Which solvable potential comes closest to the Yukawa (Debye–Hückel) potential?

In the continuum in three dimensions, H = −½∇² + V(r) in atomic units, with V(r) = −e^(−0.2r)/r. With n radial nodes, bound the levels (n = 0, ℓ = 0), (n = 0, ℓ = 1) and (n = 1, ℓ = 0) by pointwise comparison with solvable potentials. Errors, in brackets, are relative to the binding energy.

Bounds are rounded outwards (lower ones down, upper ones up). Errors and the gap come from the printed numbers.

Let U be V plus the centrifugal term. If U − W ≥ c everywhere, min–max puts each level above c plus W's level, and U − W ≤ c puts it below. Each c is proved in interval arithmetic, for rounded parameters. Only some of the forms tried are listed. On each side the last is the best, leaving aside any that barely improves on a simpler one. Errors are measured from the middle of the node count's interval.

For n = 0, ℓ = 0, U = −e^(−0.2r)/r, and a validated node count gives −0.326809 < E < −0.326808.
- The Kratzer form, W = ½[s(s − 1)/r² − b/r], has the level ½[−b²/(2n + 2s)²]. With s = 0.91 and b = 1.65: W = −0.04095/r² − 0.825/r and U − W ≥ 0, tightest at r ≈ 0.48 and ∞. Adding ½[−(1.65/1.82)²] ≈ −0.4110 gives E ≥ −0.411 (26%).
- The Eckart form, W = ½[s(s − 1)α²/sinh²(αr) − bα coth(αr)], has the level ½[−b²/(2n + 2s)² − α²(n + s)²] if b > 2α(n + s)². With α = 0.22, s = 1 and b = 2: W = −0.22 coth(0.22r) and U − W ≥ 0.19669, tightest at r ≈ 1.9. Adding ½[−(2/2)² − 0.22²] ≈ −0.524200 gives E ≥ −0.32751 (0.21%).
- Coulomb, with s = 1 and b = 1.96: W = −0.98/r and U − W ≤ 0.16136, tightest at r ≈ 1.1. Adding ½[−(1.96/2)²] ≈ −0.48020 gives E ≤ −0.3188 (2.5%).
- Eckart, with α = 0.18, s = 1 and b = 1.99: W = −0.1791 coth(0.18r) and U − W ≤ 0.18717, tightest at r ≈ 0.83. Adding ½[−(1.99/2)² − 0.18²] ≈ −0.51121 gives E ≤ −0.3240 (0.86%).
- From above, the search found no gain from moving s away from 1 in the Coulomb form.
The gap is 1.1%. This is how far the two best curves lie from U:
r | 0.29 | 0.68 | 1.4 | 2.4 | 3.9
probability inside r | 2% | 15% | 51% | 84% | 98%
Eckart, below | 0.00230 | 0.00126 | 0.00020 | 0.00017 | 0.00221
Eckart, above | 0.00699 | 0.00023 | 0.00132 | 0.00494 | 0.00899

For n = 0, ℓ = 1, U = −e^(−0.2r)/r + 1/r², and a validated node count gives −0.004102 < E < −0.004101.
- Eckart, with α = 0.2, s = 2 and b = 2: W = 0.04/sinh²(0.2r) − 0.2 coth(0.2r) and U − W ≥ 0.19993, tightest at r ≈ 6.0 and ∞. Adding ½[−(2/4)² − 0.4²] ≈ −0.205000 gives E ≥ −0.00507 (24%).
- Eckart, with α = 0.19, s = 2 and b = 1.94: W = 0.0361/sinh²(0.19r) − 0.1843 coth(0.19r) and U − W ≤ 0.186178, tightest at r ≈ 15. Adding ½[−(1.94/4)² − 0.38²] ≈ −0.189813 gives E ≤ −0.00363 (11%).

For n = 1, ℓ = 0, U = −e^(−0.2r)/r, and a validated node count gives −0.01211 < E < −0.01210.
- Eckart, with α = 0.18, s = 0.99 and b = 1.96: W = −0.00016038/sinh²(0.18r) − 0.1764 coth(0.18r) and U − W ≥ 0.1721, tightest at r ≈ 7.1. Adding ½[−(1.96/3.98)² − 0.3582²] ≈ −0.18541 gives E ≥ −0.0134 (11%).
- Eckart, with α = 0.17, s = 1 and b = 1.91: W = −0.16235 coth(0.17r) and U − W ≤ 0.16254, tightest at r ≈ 3.1 and ∞. Adding ½[−(1.91/4)² − 0.34²] ≈ −0.17180 gives E ≤ −0.0092 (24%).

By these comparisons, the step from (n = 1, ℓ = 0) up to (n = 0, ℓ = 1) is between 0.0041 and 0.0098, which proves their order.